Sums of squares for the gap of a qutrit chain with a matrix-product ground state

On an infinite chain with the states |0⟩, |1⟩, |2⟩, Ω has amplitudes ⋯A(s₁)A(s₂)⋯, where
A(0) = [[1,0], [0,0]]
A(1) = [[0,0], [0,2]]
A(2) = [[0,1], [−1,0]]
In H = Σhᵢ, each h projects 2 adjacent sites on the kernel of their density matrix in Ω. Bound the bulk gap Δ.

All bounds are rounded outwards (lower ones down, upper ones up). The percentage width comes from the printed bounds.

The entries of A(s₁)A(s₂) give the 2-site states that occur in Ω:
(1,1): |00⟩ − |22⟩
(1,2): |02⟩ + 2|21⟩
(2,1): −2|12⟩ − |20⟩
(2,2): 4|11⟩ − |22⟩
They span 4 of 9 dimensions. Products of length 2 span all 2×2 matrices and 3 sites have exactly 4 zero-energy states. So on any longer stretch those differ only by their end indices, and Ω is the infinite chain's only one. The range of h, split into the parts P that it does not mix, is the orthogonal complement, spanned by these orthogonal vectors (squared norms in brackets):
P₁: φ₁ = |01⟩ (1)
P₂: φ₂ = |10⟩ (1)
P₃: φ₃ = 4|00⟩ + |11⟩ + 4|22⟩ (33)
P₄: φ₄ = 2|02⟩ − |21⟩ (5)
P₅: φ₅ = |12⟩ − 2|20⟩ (5)

The transfer map E(X) = ΣA(s)XA(s)ᵀ is [[1,1], [1,4]] on X₁₁,X₂₂ and [[0,−1], [−1,0]] on X₁₂,X₂₁. From (x + 1)(x − 1)(x² − 5x + 3) = 0 its top eigenvalue is λ = (5 + √13)/2, with left eigenvector L = diag(1, 3.303) and right R = diag(1, 3.303). The next in modulus is 1, so the correlation length is 0.685.

Upper bound. Superpose, with phases zˣ = e^(ikx), the states in which site x has B in place of A, where B(0) = 0, B(1) = 4e₁₂ − 4e₂₁, B(2) = −3e₁₁ in matrix units eᵢⱼ. A term of H feels only the copies with B under it, and each φ contributes (from unrounded λ, L and R, here and below):
φ | N = ⟨φ|BA + zAB⟩ | tr(N†LNR)/‖φ‖²
φ₁ | 4ze₁₂ | 52.84
φ₂ | −4e₂₁ | 52.84
φ₃ | −4e₁₂ + 4ze₂₁ | 3.203
φ₄ | −2ze₁₁ + 4ze₂₂ | 35.71
φ₅ | 2e₁₁ − 4e₂₂ | 35.71
The sum 180.30, over λ²tr(LR) = 220.47, is the energy per site: 0.8178 at k = 0. Copies 0,1,2,3 sites apart overlap by 2.24, 0, 0.913, 0, and the Fourier sum of all overlaps is the squared norm per site, 4.168. So Δ ≤ 0.197. The single mode Σₓe^(ikx)(Oₓ − ⟨O⟩)Ω with O = |1⟩⟨2| and k = 0 gives 0.245. Optimizing B on 1, 2, 3, 4, 5 sites (8, 24, 72, 216, 648 parameters, 1 s) gives Δ ≤ 0.1958, 0.18980, 0.189645, 0.189633, 0.189633 at k = 0.

A short certificate, checked exactly, is M = 0.5{h₁,h₂} + 0.5{h₂,h₃} + {h₁,h₃} + ΣᵢΣ_P aᵢ(P) Pᵢ ≥ 0, where h = ΣP:
P | a₁, a₂, a₃ | 1 − Σa
P₁ | 0.05, 0.48, 0.33 | 0.14
P₂ | 0.34, 0.48, 0.04 | 0.14
P₃ | 0.2, 0.45, 0.21 | 0.14
P₄ | 0.06, 0.39, 0.41 | 0.14
P₅ | 0.41, 0.39, 0.06 | 0.14
The anticommutators have total weight 1 at each distance up to 2, as in H², and farther terms commute and have products ≥ 0. So the translates of M add up to at most H² − 0.14H, and Δ ≥ 0.14.

Lower bounds. Let εₘ be the least nonzero level of m consecutive terms with open ends. Terms more than 1 apart commute, so their products are ≥ 0, and ‖h‖ ≤ 1. Squaring the block and adding its translates, as Knabe did, then gives Δ ≥ (mεₘ − 1)/(m − 1). Gosset and Mozgunov's weights j(m + 1 − j) on the terms give (28/27)(ε₆ − 3/28) at m = 6. More flexibly, a semidefinite program makes Σᵢⱼhᵢhⱼ/(m − |i − j|) − γΣhᵢ/m + Y⊗1 − 1⊗Y ≥ 0 on the block, where Y acts on the excited states of m − 1 terms, within each class of strings that they connect. Over all translates Y cancels and only distant products are missing, so H² ≥ γH and Δ ≥ γ.
m | largest matrix | εₘ ≥ | Knabe | Gosset–Mozgunov | unknowns in Y | γ | seconds
2 | 7 | 1/5 | none | none | 5 | fails (≈ −0.10) | 0.01
3 | 19 | 0.2066 | none | none | 59 | 0.177 | 0.05
4 | 51 | 0.1947 | none | none | 525 | 0.18944 | 0.2
5 | 141 | 0.1978 | none | 0.0600 | 4407 | 0.189612 | 15
6 | 393 | 0.1928 | 0.0313 | 0.0888 | – | not run | 0.3

What mattered at m = 4. Each version of that inequality is limited by a worst block state (uncertified), whose products at distance 0, 1, … add up to about the best γ, in units of its energy.
version | % of its energy in the leading parts of h | products by distance | γ
Y = 0 | P₁: 27, P₂: 27, P₄: 22, P₅: 22, the rest: 2 | 1.000, −1.083, 0.018, 0.0002 | none
no products beyond distance 1 | P₃: 48, P₁: 22, P₂: 22, P₄: 4, the rest: 4 | 1.000, −1.007 | none
full | P₁: 27, P₂: 27, P₄: 22, P₅: 22, the rest: 2 | 1.000, −0.842, 0.031, 0.0004 | 0.18944
The best trial state puts 27, 27, 2, 22, 22% of its energy in P₁, P₂, P₃, P₄, P₅.

So 0.189612 ≤ Δ ≤ 0.189633, a width of 0.011% of the upper bound. A ring of 9 sites has gap 0.189631 (uncertified).